Bounds on the pair-binding energy of a seven-site cluster with 10 bonds in the attractive Hubbard model

The seven sites have one orbital each, and the 10 bonds are 1–2–3–4, 5–6–7, 1–3, 1–4, 1–5, 1–6 and 2–4. The Hamiltonian is H = −Σ tᵢⱼhᵢⱼ + U Σ nᵢ↑nᵢ↓, where hᵢⱼ = Σσ (c†ᵢσ cⱼσ + h.c.) hops along a bond. The hopping tᵢⱼ is 0.5 on 1–2, 1–3 and 1–4, and 1 on the other bonds, with U = −2.

E(N) is the lowest energy of this finite lattice model with N electrons and any spin. We bound Δ = E(6) + E(4) − 2E(5).

Bounds are rounded outwards (lower ones down, upper ones up). Differences and percentages come from the printed numbers.

The one-electron levels are −2.6199, −1.7457, −0.2595, 1 (twice), 1.1182 and 1.5070, so five free electrons leave an open shell, with one in the orbital at −0.2595. Site by site, the frontier orbital is (0.32, −0.09, −0.09, −0.09, 0.43, −0.21, −0.80) at −0.2595.

energy | N = 4 | N = 5 | N = 6 | second difference
free electrons | −8.7312 | −8.9907 | −9.2502 | 0.0000
least interaction energy | −4 | −4 | −6 | −2
best determinant found (upper bounds) | −9.995 | −10.623 | −12.214 | −0.963
Lanczos vector (upper bounds) | −10.270 | −10.924 | −12.545 | −0.967

The Lanczos vectors have spins 0, 1/2 and 0. To prove Δ < 0, a lower bound on E(5) must exceed the mean of its neighbours' upper bounds, −11.4075. For each N we minimize ⟨H⟩ over moments for which ⟨A†B⟩ is a positive semidefinite matrix and ⟨A†(Σnᵢ − N)⟩ = 0, averaging over the six permutations of the sites that preserve H, and verify the dual solution in interval arithmetic. For N = 5 every multiplet has a member with total Sᶻ = ½, so that is fixed too. Rung 0 draws A and B from 1, cᵢσ, nᵢ, nᵢ↑nᵢ↓, cᵢ↑cᵢ↓ and the spins Sᵢ, and each later rung adds a family, all together with adjoints, spin-rotated images and i ↔ j.

rung | added | most moments | seconds | E(4) ≥ | E(5) ≥ | E(6) ≥ | Δ ≥ | Δ ≤
0 | – | 155 | 0.09 | −12.732 | −12.991 | −15.251 | −6.135 | 3.167
1 | nᵢ↓cᵢ↑ on the 7 sites | 219 | 0.1 | −10.335 | −11.120 | −12.680 | −1.167 | −0.575
2 | c†ⱼ↓cᵢ↑cᵢ↓ on the 10 bonds | 453 | 0.4 | −10.304 | −10.979 | −12.620 | −1.076 | −0.857
3 | nᵢcⱼ↑ on the 10 bonds | 750 | 1.1 | −10.276 | −10.939 | −12.556 | −0.984 | −0.937
4 | c†c and cc on all 21 pairs (the D, Q and G conditions) | 1142 | 4.6 | −10.273 | −10.930 | −12.551 | −0.976 | −0.955
5 | c†ₖ↓cᵢ↑cᵢ↓ on the 8 pairs i, k two bonds apart | 1398 | 6.5 | −10.272 | −10.929 | −12.549 | −0.973 | −0.957
6 | nᵢcₖ↑ on the 8 pairs i, k two bonds apart | 1598 | 9.4 | −10.272 | −10.928 | −12.548 | −0.972 | −0.959
7 | Sᶻᵢcⱼ↑ + S⁻ᵢcⱼ↓ on the 10 bonds | 2112 | 17 | −10.271 | −10.926 | −12.547 | −0.970 | −0.963

Rung 1 is the first to prove Δ < 0, so no chemical potential makes N = 5 the ground state. Moving one electron between two separate copies that hold 5 each lowers their total energy by 0.963 to 0.970. The last brackets on the three energies are 0.001, 0.002 and 0.002 wide, which makes that on Δ 0.007 wide, or 0.72% of the trial states' |Δ|.

Rung 7 gives these bounds when it is told less about the sector. With only the mean number fixed, it admits an equal mixture of 4 and 6 electrons, so no list of operators could prove Δ < 0.

rung 7 with | E(4) ≥ | E(5) ≥ | E(6) ≥ | Δ ≥ | Δ ≤
no condition on Sᶻ | −10.271 | −11.022 | −12.547 | −0.970 | −0.771
only ⟨Σnᵢ⟩ = N | −10.271 | −11.413 | −12.547 | −0.970 | 0.011

These are some of the last rung's uncertified moments, with the symmetry-averaged trial states' in brackets.

moment | N = 4 | N = 5 | N = 6
⟨n₁⟩ | 0.552 (0.551) | 0.662 (0.662) | 0.721 (0.721)
⟨n₂⟩ | 0.627 (0.627) | 0.620 (0.620) | 0.637 (0.637)
⟨n₅⟩ | 0.545 (0.545) | 0.694 (0.694) | 0.918 (0.917)
⟨n₆⟩ | 0.875 (0.875) | 0.924 (0.924) | 0.771 (0.770)
⟨n₇⟩ | 0.147 (0.147) | 0.859 (0.859) | 1.680 (1.681)
Σ⟨nᵢ↑nᵢ↓⟩ | 0.932 (0.932) | 1.146 (1.144) | 1.860 (1.859)

Around other electron numbers, rung 7 gives:

N | E(N) ≥ | E(N) ≤ | Δ ≥ | trial Δ | Δ ≤
2 | −5.729 | −5.728 | – | – | –
3 | −7.751 | −7.750 | −0.500 | −0.498 | −0.496
4 | −10.271 | −10.270 | 1.863 | 1.866 | 1.868
5 | −10.926 | −10.924 | −0.970 | −0.967 | −0.963
6 | −12.547 | −12.545 | 1.908 | 1.917 | 1.921
7 | −12.256 | −12.249 | −1.191 | −1.186 | −1.172
8 | −13.142 | −13.139 | 1.183 | 1.193 | 1.199
9 | −12.839 | −12.836 | – | – | –